Local energies of the spin-(3/2, ½, 1) XX trimerized chain

Each cell n ∈ ℤ has spins aₙ, bₙ and cₙ of lengths 3/2, ½ and 1 (ħ = 1), and

H = Σₙ [aˣₙbˣₙ + aʸₙbʸₙ + bˣₙcˣₙ + bʸₙcʸₙ − 0.5 (cˣₙaˣₙ₊₁ + cʸₙaʸₙ₊₁)].

Bound the ground-state energy per cell, e, by Barta's inequality with Jastrow functions.

Bounds are rounded outwards (lower ones down, upper ones and ⟨H⟩ up), but a fraction's decimal after ≈ is rounded to the nearest. Gaps come from the printed bounds.

Turning every bₙ by π about z leaves no positive off-diagonal element. The ground state is then nonnegative, so for any ψ > 0, e is an average of the local energy Hψ/ψ per cell over configurations, and at least its minimum. For spins of length s and z component m, put ψ = φ Π √binomial(2s, s + m). A step from m to m ± 1 then contributes s ∓ m in place of a square root. A pattern lists the sites in the order a₁, b₁, c₁, a₂, … and repeats. In patterns, +, 0 and − are m = 1, 0 and −1. Single and double arrows are m = ±½ and ±3/2.

For φ = 1 the local energy is 0 on ⇑↑+, −1.25 on ⇑↑0, −2.5 on ⇑↑−, −2.75 on ⇑↓0, −3 on ⇑↓− and −4 on ⇑↓+⇓↑−, and a search of all patterns finds nothing lower than −4.

For φ = Πₙ u^((aᶻₙ)²) v^((cᶻₙ)²), lowering aᶻₙ and raising bᶻₙ multiplies φ by u^(−2aᶻₙ + 1); lowering bᶻₙ and raising cᶻₙ, by v^(2cᶻₙ + 1); lowering cᶻₙ and raising aᶻₙ₊₁, by u^(2aᶻₙ₊₁ + 1) v^(−2cᶻₙ + 1) (with the values before the move).

pattern | local energy | at u = 5/4, v = 5/4
⇑↑+ | 0 | 0.0000
⇑↑0 | −0.75u⁻²v − 0.5v | −1.2250
⇑↑− | −1.5u⁻²v⁻¹ − v⁻¹ | −1.5680
⇑↓+ | −1.5u⁻² − v⁻¹ | −1.7600
↑↓0 | −1 − v − 0.25u²v | −2.7383
⇑↓+⇓↑− | −1.5(u⁻²v⁻¹ + u⁻²) − v⁻¹ | −2.5280
↑↓+↓↑− | −1 − 2v⁻¹ | −2.6000

Each piece of the local energy depends on at most two consecutive spins, so a configuration is a path through overlapping words, and the lowest is a cycle. The table shows a few, including the lowest from a search of them all, the pattern ↑↓0, so e ≥ −701/256 ≈ −2.7383.

For φ = Πₙ u^((aᶻₙ)²) v^(2 aᶻₙbᶻₙ) w^(2 bᶻₙcᶻₙ) t^(2 cᶻₙaᶻₙ₊₁), lowering aᶻₙ and raising bᶻₙ multiplies φ by u^(−2aᶻₙ + 1) v^(2aᶻₙ − 1) w^(2cᶻₙ) t^(−2cᶻₙ₋₁); lowering bᶻₙ and raising cᶻₙ, by v^(−2aᶻₙ) w^(−2cᶻₙ − 1) t^(2aᶻₙ₊₁); lowering cᶻₙ and raising aᶻₙ₊₁, by u^(2aᶻₙ₊₁ + 1) v^(2bᶻₙ₊₁) w^(−2bᶻₙ) t^(2cᶻₙ − 2aᶻₙ₊₁ − 2).

pattern | local energy | at u = 16/15, v = 13/14, w = 9/10, t = 15/16
⇑↑+ | 0 | 0.0000
⇑↑0 | −0.75u⁻²v⁻¹wt − 0.5v⁻³w⁻¹t³ | −1.1707
⇑↑− | −1.5u⁻²v⁻¹wt³ − v⁻³wt³ | −1.9791
⇑↓+ | −1.5u⁻²v²w²t⁻² − v³wt⁻³ | −1.9222
↑↑− | −2v⁻¹wt − 0.5u²v⁻²w²t⁻² | −2.4254
↑↓+ | −w²t⁻² − vwt⁻¹ − 0.5u²v⁻¹wt⁻¹ | −2.4012
↑↓0 | −1 − vw⁻¹t⁻¹ − 0.25u²v⁻¹wt⁻³ | −2.43512

With words of four spins, the search finds no cycle below the pattern ↑↓0, so e ≥ −2.4352.

A matrix-product state of bond dimension 32 gives e ≤ −2.234. Each row below optimizes one factor for every product of z components of its type and of even degree. Distances count places in the order above. The factors printed above were simplified, so a row of the same type can do better. A gap is the distance to −2.234 as a fraction of |e| ≈ 2.234.

products | factors | e ≥ | gap | some lowest patterns | ⟨H⟩ in ψ | time
one site | 2 | −2.659 | 19% | ↑↓0, ↓↑0, ⇑↓+⇓↑− | −1.907 | 0.01 s
pairs, distance ≤ 1 | 5 | −2.420 | 8.3% | ↑↓0, ↓↑0, ↓↓+ | −2.110 | 0.02 s
pairs, distance ≤ 2 | 8 | −2.342 | 4.8% | ↑↓0, ↓↑0, ⇑↓+⇓↑− | −2.160 | 0.07 s
pairs, distance ≤ 3 | 11 | −2.314 | 3.6% | ↑↓0, ↓↑0, ↓↓+ | −2.181 | 0.2 s
degree ≤ 4, distance ≤ 1 | 8 | −2.420 | 8.3% | ↑↓0, ↓↑0, ↓↓+ | −2.116 | 0.08 s
degree ≤ 4, distance ≤ 2 | 20 | −2.326 | 4.1% | ↑↓0, ↓↑0, ⇑↑−⇓↓+ | −2.172 | 0.4 s

So local energies and that state give −2.314 ≤ e ≤ −2.234. The lower bound comes from the optimized factors of the row “pairs, distance ≤ 3”, by a separate certificate that is not printed. For comparison, locally translation-invariant density matrices on six spins give e ≥ −2.279 (0.8 s), a gap of 0.045, which is 1.8 times narrower than the 0.080 of local energies. Altogether, with those density matrices, −2.279 ≤ e ≤ −2.234.